Four bosons in a double well, in one dimension

Four bosons (ħ = m = 1) move in the continuum on the whole line, in the potential v(x) = −6/cosh²(x + 1.5) − 6/cosh²(x − 1.5). They have the softened dipolar repulsion w(r) = 2/(r² + 1)^(3/2). E is the lowest level, and E′ the second level.

Bounds, including those on v, orbital energies and Onsager's cost, are rounded outwards (lower ones down, upper ones up). Gaps and the percentage recovered come from the printed numbers.

Cutting the line at ±7 with Neumann conditions can only lower E, and v ≥ −0.001 outside. With one, two, three or four particles out there, their repulsion dropped and the rest bounded as below, the energy is at least −12.291 − 0.001 = −12.292, −9.099 − 2 × 0.001 = −9.101, −4.614 − 3 × 0.001 = −4.617 or −4 × 0.001 = −0.004. So a lower bound for |x| < 7 holds on the whole line, up to −12.292.

Inside the cuts, orbitals 1 to 5 have energies of at least −4.614, −4.570, −2.424, −1.950, −0.812. Dropping w gives E ≥ −4 × 4.614 = −18.456.

Onsager: w is positive definite, so the four particles with countercharges 1.5 and 1.5 at −1.5 and 1.5 have energy ≥ 0, self-terms included. In place of their repulsion, v gains 1.5w(|x + 1.5|) + 1.5w(|x − 1.5|), at a cost of ½(4 + 1.5² + 1.5²)w(0) + 2.25w(3) ≤ 8.643. The new levels inside the cuts give E ≥ −4 × 2.189 − 8.643 = −17.399, recovering 33% of w's effect (about 3.19).

A preliminary trial state gives E ≤ −15.25. Bazley's inequality w ≥ P[P(w + c)⁻¹P]⁻¹P − c holds for any projection P and shift c > 0. If P keeps the orbital products with energy under the cutoff −15.25 + 6c, all others stay at or above −15.25, and a finite matrix gives the bound. Projected singly, the pairs in the orbitals (1,1,1,1), even or odd under exchange, would trade means for harmonic means:
pair | number | ⟨w⟩ | 1/⟨1/(w + 0.2)⟩ − 0.2
(1,1) even | 6 | 0.752 | 0.265
First order is about −18.456 + 6 × 0.752 ≈ −13.944. The cutoff −14.05 keeps 18 states and gives −15.532. The best trial state's main configurations in the first eight orbitals have these uncertified weights.
orbitals | energy | in that matrix's lowest state | in the best trial state
(1,1,1,1) | −4 × 4.614 = −18.456 | 0.4396 | 0.4485
(2,2,2,2) | −4 × 4.570 = −18.280 | 0.3004 | 0.2845
(1,1,2,2) | −2 × 4.614 − 2 × 4.570 = −18.368 | 0.2492 | 0.2412
(1,1,1,5) | −3 × 4.614 − 0.812 = −14.654 | 0.0018 | 0.0065
(1,2,3,4) | −4.614 − 4.570 − 2.424 − 1.950 = −13.558 | left out | 0.0036
(1,1,3,3) | −2 × 4.614 − 2 × 2.424 = −14.076 | 0.0011 | 0.0022
(1,2,2,5) | −4.614 − 2 × 4.570 − 0.812 = −14.566 | 0.0008 | 0.0022
all others | – | 0.0071 | 0.0113

Rayleigh–Ritz with walls at ±7 gives upper bounds, and gaps are relative to w's effect, 3.19.
c | cutoff | Neumann states | lower | upper | gap | time
0.2 | −14.05 | 18 | −15.54 | −15.20 | 11% | 30 ms
0.5 | −12.25 | 53 | −15.36 | −15.24 | 3.8% | 40 ms
1 | −9.25 | 166 | −15.288 | −15.258 | 0.94% | 50 ms
2 | −3.25 | 1005 | −15.2668 | −15.2628 | 0.13% | 0.45 s
So −15.2668 ≤ E ≤ −15.2628. Removing particles in turn leaves three particles in [−12.28821, −12.28761], costing 2.97459 to 2.97919, then two particles in [−9.09862, −9.09860], costing 3.18899 to 3.18961, then one particle in [−4.61397, −4.61396], costing 4.48463 to 4.48466.

The same method encloses the other states.
state | bound without w (inside the cuts) | main orbitals and weight | lower | upper | minus E
second level | −18.412 | (1,1,1,2), 46% | −14.0996 | −14.0961 | [1.1632, 1.1707]
third level | −18.368 | (2,2,2,2), 53% | −14.0732 | −14.0696 | [1.1896, 1.1972]

Other repulsions give:
w | E | E′ − E
0.2/(r² + 1)^(3/2) | [−18.08531, −18.08512] | [0.16608, 0.16651]
0.5/(r² + 1)^(3/2) | [−17.59117, −17.59034] | [0.34384, 0.34587]
1/(r² + 1)^(3/2) | [−16.7993, −16.7970] | [0.6378, 0.6462]
3/(r² + 1)^(3/2) | [−13.8027, −13.7929] | [1.5069, 1.5387]